LiH³⁺ at a bond length of 0.8: bounding the mean inverse distance from the nucleus of charge 3 from both sides by a moment bootstrap

An electron moves around two fixed nuclei on the z axis: A, of charge 3, at z = −0.4, and B, of charge 1, at z = 0.4. Its distances are a from A and b from B. E is the ground-state energy. In atomic units, without the constant Coulomb energy between A and B,
  H = −∇²/2 + V, with V = −3/a − 1/b.
Take it as known from a trial state that E ≤ −5.77043. The trial state's other means are not bounds, however. The task is to bound the mean inverse distance from the nucleus of charge 3 in the exact state, without a basis set.

The configurations are |a − b| ≤ 0.8 ≤ a + b. Let c = (a² + b² − 0.64)/(2ab), the cosine of the angle between the directions to A and B. The lowest state is unique and has no nodes, so it is a function of a and b. With Δ = ∇²,
  |∇a|² = 1, |∇b|² = 1, ∇a·∇b = c, Δa = 2/a, Δb = 2/b.
The quantity to bound is the mean of O = 1/a. In the trial state, which comes from a large variational calculation, this mean is about 3.00 (computed).

Let ψ be the lowest state, ⟨X⟩ the mean of X with weight |ψ|², and g = ∇ ln ψ. For any function f, ⟨f(H − E)⟩ = 0, which after integrating by parts reads
  ⟨f|g|²/2 + f(V − E) − Δf/4⟩ = 0.
For any vector field Y, integrating by parts gives
  ⟨Y·g + div Y/2⟩ = 0,
where div(h∇v) = ∇h·∇v + hΔv. Here Y and ∇f must stay bounded near the charges, have no jumps, and grow at most like a power, so that no boundary term is left. The bootstrap keeps a few of these identities, forgets that they come from a wave function, and allows any probability distribution of the configuration and of g that satisfies them. The bound is the most extreme mean of any allowed distribution. An identity that this distribution already satisfies can't improve it alone. One that it violates may not either, if other distributions tie with it. To prove a bound, add the identities with multipliers, so that f and Y become sums. Completing the square in g gives
  ⟨f(V − E) − Δf/4 + div Y/2 − |Y|²/(2f)⟩ ≤ 0, provided that f ≥ 0.
As f ≥ 0, this stays true with E raised to −5.77043. Call the function in these brackets U. Then if O + U ≥ C everywhere, ⟨O⟩ ≥ C, and if O − U ≤ C everywhere, ⟨O⟩ ≤ C. “Proved” means that this was verified rigorously for all configurations by Bernstein subdivision. Proved bounds are rounded outwards. Limits are for ε → 0⁺, and a vanishing probability can still add to a mean that is large there. The distributions are rounded, so they meet even the kept identities only to within about 3% of their terms.

Each round scans a list of 26 simple identities (27 for the upper bound) for single additions, taking each f with its matching Y. It also looks for groups, by adding all the identities up to some degree and, if they gain, dropping the least useful in turn. It sets aside additions that gain too little, are numerically doubtful, or would bring more than 6 new identities or 14 in all. Of the rest it keeps the one with the largest estimate of ln(old gap/new gap)/(n + 1), even if another has a better bound. Here n is the number of identities added, and the gap is to the trial state's mean of O. Any other additions shown are picked afterwards, and only if their bounds are worse and don't nearly tie. The tests on the distributions also come afterwards, and play no part in the choice.

First the lower bound. Start with (1), (2) and (3):
  (1) f = 1: ⟨|g|²⟩/2 − 3⟨1/a⟩ − ⟨1/b⟩ − E = 0.
  (2) Y = ∇a: ⟨∇a·g⟩ + ⟨1/a⟩ = 0.
  (3) Y = ∇b: ⟨∇b·g⟩ + ⟨1/b⟩ = 0.
With f = 0.5 and Y = 0.5∇a + 0.5∇b, ⟨O⟩ ≥ 1.88 is proved.

Round 1. Some of the candidate identities:
  (4) f = b: ⟨b|g|²⟩/2 − ⟨1/b⟩/2 − 1 − 3⟨b/a⟩ − E⟨b⟩ = 0.
  (5) Y = b∇a: ⟨b∇a·g⟩ + ⟨b/a⟩ + ⟨c⟩/2 = 0.
  (6) f = a: ⟨a|g|²⟩/2 − ⟨1/a⟩/2 − 3 − ⟨a/b⟩ − E⟨a⟩ = 0.
  (7) Y = b∇b: ⟨b∇b·g⟩ + 3/2 = 0.
  (8) f = ab: ⟨ab|g|²⟩/2 − ⟨a/b⟩/2 − ⟨b/a⟩/2 − ⟨a⟩ − 3⟨b⟩ − ⟨c⟩/2 − E⟨ab⟩ = 0.
  (9) Y = ab∇a: ⟨ab∇a·g⟩ + 3⟨b⟩/2 + ⟨ac⟩/2 = 0.
  (10) Y = ab∇b: ⟨ab∇b·g⟩ + 3⟨a⟩/2 + ⟨bc⟩/2 = 0.
Adding identities to those kept so far would give (computed):
  (8), (9) and (10): ⟨O⟩ ≥ 1.94
  (4), (5), (6) and (7): ⟨O⟩ ≥ 2.62
Keep (4), (5), (6) and (7). Leaving one of them out would give, for example (computed):
  (4), (5) and (6) alone: ⟨O⟩ ≥ 2.23
  (4), (5) and (7) alone: ⟨O⟩ ≥ 2.25
With f = 1.003 + 0.1a + 0.91b and Y = (1.06 + 4b)∇a + (1.7 − 0.6b)∇b, ⟨O⟩ ≥ 2.6 is proved.
The allowed distribution with the smallest ⟨O⟩ is about this one (computed), which no wave function has:
  probability 0.664 at a = 0.531, b = 1.021 (on the side of A), with g = −2.59∇a − 0.55∇b
  probability 0.21 at a = 0.875, b = 0.252 (on the side of B), with g = −1.57∇a − 1.17∇b
  probability 0.12 at a = 0.11, b = 0.69 (between A and B, on the side of A), with g = −2.33∇a − 0.783∇b
  probability 0.006 at a = 2.2, b = 3 (on the axis, on the side of A), with g = −3.3∇a + 0.025∇b

Round 2. Some of the candidate identities, tested on this distribution with E = −5.77043:
  (11) Y = a∇a: ⟨a∇a·g⟩ + 3/2 = 0.
    Here the left side is −1.48 + 1.50 ≈ 0.02.
  (12) Y = a²∇b: ⟨a²∇b·g⟩ + ⟨a²/b⟩ + ⟨ac⟩ = 0.
    Here the left side is −0.798 + 0.833 + 0.301 ≈ 0.336.
  (13) f = b³: ⟨b³|g|²⟩/2 − 3⟨b⟩ − 3⟨b³/a⟩ − ⟨b²⟩ − E⟨b³⟩ = 0.
    Here the left side is 4.04 − 2.49 − 5.30 − 0.82 + 5.26 ≈ 0.69.
  (14) Y = a³∇b: ⟨a³∇b·g⟩ + ⟨a³/b⟩ + 3⟨a²c⟩/2 = 0.
    Here the left side is −0.686 + 0.677 + 0.322 ≈ 0.313.
  (15) Y = a³∇a: ⟨a³∇a·g⟩ + 5⟨a²⟩/2 = 0.
    Here the left side is −0.793 + 0.946 ≈ 0.153.
  (8) as above.
    Here the left side is 1.93 − 0.55 − 1.05 − 0.56 − 2.49 − 0.20 + 2.63 ≈ −0.29.
  (9) as above.
    Here the left side is −1.30 + 1.25 + 0.15 ≈ 0.10.
  (10) as above.
    Here the left side is −0.987 + 0.844 + 0.193 ≈ 0.050.
  (16) Y = a∇b: ⟨a∇b·g⟩ + ⟨a/b⟩ + ⟨c⟩/2 = 0.
    Here the left side is −1.13 + 1.10 + 0.20 ≈ 0.17.
Adding identities to those kept so far would give (computed):
  (11), (12), (13), (14) and (15): ⟨O⟩ ≥ 2.83
  (8), (9) and (10): no gain (meaning under about 1% of what is left to gain)
  (16): ⟨O⟩ ≥ 2.64
Keep (11), (12), (13), (14) and (15). Leaving one of them out would give, for example (computed):
  (11), (12), (13) and (14) alone: ⟨O⟩ ≥ 2.66
  (11), (12), (13) and (15) alone: ⟨O⟩ ≥ 2.69
With f = −0.1088 + 1.672a + 0.44b + 0.042b³ and Y = (−0.804 + 5a + 1.8b − 1.04a³)∇a + (0.54 − 0.1b + 0.7a² + 0.9a³)∇b, ⟨O⟩ ≥ 2.824 is proved.
The allowed distribution with the smallest ⟨O⟩ is about this one (computed), which no wave function has:
  probability 0.852 at a = 0.481, b = 0.855 (on the side of A), with g = −2.75∇a − 0.65∇b
  probability 0.051 at a = 0.065, b = 0.735 (between A and B, on the side of A), with g = −2.48∇a − 1.38∇b
  probability 0.042 at a = 1.847, b = 1.474 (on the side of B), with g = −1.2∇a − 2.25∇b
  probability 0.028 at a = 0.13, b = 0.93 (on the axis, on the side of A), with g = −2.75∇a − 0.835∇b
  probability 0.023 at a = 0.75, b = 0.05 (between A and B, on the side of B), with g = −2.23∇a − 1.12∇b
  probability 0.004 at a = 0.55, b = 0.25 (between A and B, on the side of B), with g = −2.41∇a − 0.951∇b
  probability 0.077ε³ at a = 1/ε + 0.8, b = 1/ε (far away, on the axis, on the side of B), with g = 24.8∇a − 21.4∇b

Round 3. Some of the candidate identities, tested on this distribution with E = −5.77043:
  (9) as above.
    Here the left side is −1.44 + 1.28 + 0.11 ≈ −0.05.
  (17) Y = b²∇b: ⟨b²∇b·g⟩ + 2⟨b⟩ = 0.
    Here the left side is −1.44 + 1.71 ≈ 0.27.
  (16) as above.
    Here the left side is −0.954 + 0.894 + 0.161 ≈ 0.101.
Adding identities to those kept so far would give (computed):
  (9): ⟨O⟩ ≥ 2.846
  (17): ⟨O⟩ ≥ 2.899
  (16): ⟨O⟩ ≥ 2.889
Keep (17). With f = 0.1315 + 1.796a − 0.08b + 0.09b³ and Y = (−0.16 + 5.4a + 0.5b − a³)∇a + (0.595 − 0.9b + 0.93a² + 0.5b² + 0.7a³)∇b, ⟨O⟩ ≥ 2.895 is proved.
One more round was tried, but did not end in a better proved bound.

Now the upper bound. Start with (1), (2) and (3).
With f = 0.5 and Y = 2.5∇a + 0.5∇b, ⟨O⟩ ≤ 6.2 is proved.
The allowed distribution with the largest ⟨O⟩ is about this one (computed), which no wave function has:
  probability 1 at a = 0.5, b = 1.3 (on the axis, on the side of A), with g = −5∇a − ∇b
  probability 5.3ε at a = 0.8 + ε, b = ε (at B), with g = −5∇a − ∇b
  probability 4.1ε at a = ε, b = 0.8 + ε (at A), with g = −5∇a − ∇b

Round 1. Some of the candidate identities, tested on this distribution with E = −5.77043:
  (4) as above.
    Here the left side is 23.4 − 3.0 − 1.0 − 17.6 + 7.5 ≈ 9.3.
  (5) as above.
    Here the left side is −7.80 + 5.88 + 0.50 ≈ −1.42.
  (7) as above.
    Here the left side is −7.80 + 1.50 ≈ −6.30.
  (11) as above.
    Here the left side is −3.00 + 1.50 ≈ −1.50.
  (6) as above.
    Here the left side is 9.00 − 3.05 − 3.00 − 4.62 + 2.89 ≈ 1.22.
  (16) as above.
    Here the left side is −3.00 + 4.62 + 0.50 ≈ 2.12.
  (13) as above.
    Here the left side is 39.5 − 3.9 − 19.5 − 1.7 + 12.7 ≈ 27.1.
  (18) Y = b³∇a: ⟨b³∇a·g⟩ + ⟨b³/a⟩ + 3⟨b²c⟩/2 = 0.
    Here the left side is −13.2 + 6.5 + 2.5 ≈ −4.2.
  (19) Y = b³∇b: ⟨b³∇b·g⟩ + 5⟨b²⟩/2 = 0.
    Here the left side is −13.2 + 4.2 ≈ −9.0.
  (20) f = b²: ⟨b²|g|²⟩/2 − 3/2 − 3⟨b²/a⟩ − ⟨b⟩ − E⟨b²⟩ = 0.
    Here the left side is 30.4 − 1.5 − 18.0 − 1.3 + 9.8 ≈ 19.4.
  (21) Y = b²∇a: ⟨b²∇a·g⟩ + ⟨b²/a⟩ + ⟨bc⟩ = 0.
    Here the left side is −10.1 + 6.0 + 1.3 ≈ −2.8.
  (17) as above.
    Here the left side is −10.1 + 2.6 ≈ −7.5.
Adding identities to those kept so far would give (computed):
  (4), (5) and (7): ⟨O⟩ ≤ 4.2
  (6), (11) and (16): ⟨O⟩ ≤ 4.1
  (13), (18) and (19): ⟨O⟩ ≤ 4.8
  (4), (5), (6) and (11): ⟨O⟩ ≤ 3.3
  (17), (20) and (21): ⟨O⟩ ≤ 4.5
Keep (4), (5), (6) and (11). Leaving one of them out would give, for example (computed):
  (4), (5) and (11) alone: ⟨O⟩ ≤ 3.7
  (4), (5) and (6) alone: ⟨O⟩ ≤ 3.8
With f = 0.84 − 0.92a + 0.95b and Y = (2.77 − 3.2a + 3.3b)∇a + 0.68∇b, ⟨O⟩ ≤ 3.36 is proved.
The allowed distribution with the largest ⟨O⟩ is about this one (computed), which no wave function has:
  probability 0.686 at a = 0.244, b = 1.004 (on the side of A), with g = −3.38∇a − 0.43∇b
  probability 0.29 at a = 0.565, b = 0.235 (between A and B, on the side of B), with g = −3.2∇a − 1.25∇b
  probability 0.024 at a = 1.16, b = 0.36 (on the axis, on the side of B), with g = −2.14∇a − 5.92∇b
  probability 0.095ε at a = 1/ε, b = 1/ε + 0.8 (far away, on the axis, on the side of A), with g = −3.33∇a

Round 2. Some of the candidate identities, tested on this distribution with E = −5.77043:
  (7) as above.
    Here the left side is −2.58 + 1.50 ≈ −1.08.
  (20) as above.
    Here the left side tends to +∞.
  (21) as above.
    Here the left side tends to −∞.
  (17) as above.
    Here the left side tends to −∞.
  (22) f = a²: ⟨a²|g|²⟩/2 − 3/2 − ⟨a²/b⟩ − 3⟨a⟩ − E⟨a²⟩ = 0.
    Here the left side tends to +∞.
  (12) as above.
    Here the left side tends to −∞.
  (23) Y = a²∇a: ⟨a²∇a·g⟩ + 2⟨a⟩ = 0.
    Here the left side tends to −∞.
  (16) as above.
    Here the left side is −0.787 + 0.941 + 0.166 ≈ 0.320.
Adding identities to those kept so far would give (computed):
  (7): ⟨O⟩ ≤ 3.28
  (17), (20) and (21): ⟨O⟩ ≤ 3.27
  (12), (22) and (23): ⟨O⟩ ≤ 3.21
  (16): ⟨O⟩ ≤ 3.31
Keep (12), (22) and (23). Leaving one of them out would give, for example (computed):
  (12) and (22) alone: ⟨O⟩ ≤ 3.22
With f = 1.556 − 2.25a + 0.63b + 0.86a² and Y = (4.47 − 6a + 2b + 2a²)∇a + (0.56 + 0.3a²)∇b, ⟨O⟩ ≤ 3.22 is proved.

Round 3. Adding identities to those kept so far would give (computed):
  (7): ⟨O⟩ ≤ 3.089
  (16): ⟨O⟩ ≤ 3.124
  (9): no gain
Keep (7). With f = 2.038 − 2.55a + 0.534b + 0.7a² and Y = (5.45 − 7.2a + 2.1b + 2a²)∇a + (0.81 − 0.24b − 0.1a²)∇b, ⟨O⟩ ≤ 3.094 is proved.
The allowed distribution with the largest ⟨O⟩ is about this one (computed), which no wave function has:
  probability 0.677 at a = 0.367, b = 0.792 (on the side of A), with g = −2.93∇a − 0.37∇b
  probability 0.21 at a = 0.83, b = 1.27 (on the side of A), with g = −3.25∇a − 0.4∇b
  probability 0.064 at a = 0.07, b = 0.87 (on the axis, on the side of A), with g = −2.91∇a − 0.26∇b
  probability 0.041 at a = 0.685, b = 0.115 (between A and B, on the side of B), with g = −2.49∇a − 1.08∇b
  probability 0.008 at a = 1.4, b = 0.6 (on the axis, on the side of B), with g = −3.43∇a − 2.93∇b

Round 4. Some of the candidate identities, tested on this distribution with E = −5.77043:
  (21) as above.
    Here the left side is −2.66 + 2.26 + 0.38 ≈ −0.02.
  (16) as above.
    Here the left side is −0.807 + 0.719 + 0.169 ≈ 0.081.
  (8) as above.
    Here the left side is 2.48 − 0.36 − 1.29 − 0.47 − 2.60 − 0.17 + 2.49 ≈ 0.08.
  (9) as above.
    Here the left side is −1.44 + 1.30 + 0.09 ≈ −0.05.
  (10) as above.
    Here the left side is −0.900 + 0.700 + 0.189 ≈ −0.011.
Adding identities to those kept so far would give (computed):
  (21): no gain
  (16): ⟨O⟩ ≤ 3.062
  (8), (9) and (10): ⟨O⟩ ≤ 3.068
Keep (16). With f = 2.3077 − 2.445a + 0.49b + 0.5a² and Y = (6.61 − 7.1a + 1.6b + 1.2a²)∇a + (0.594 + 0.6a − 0.15b − 0.2a²)∇b, ⟨O⟩ ≤ 3.065 is proved.

Together, 2.895 ≤ ⟨O⟩ ≤ 3.065.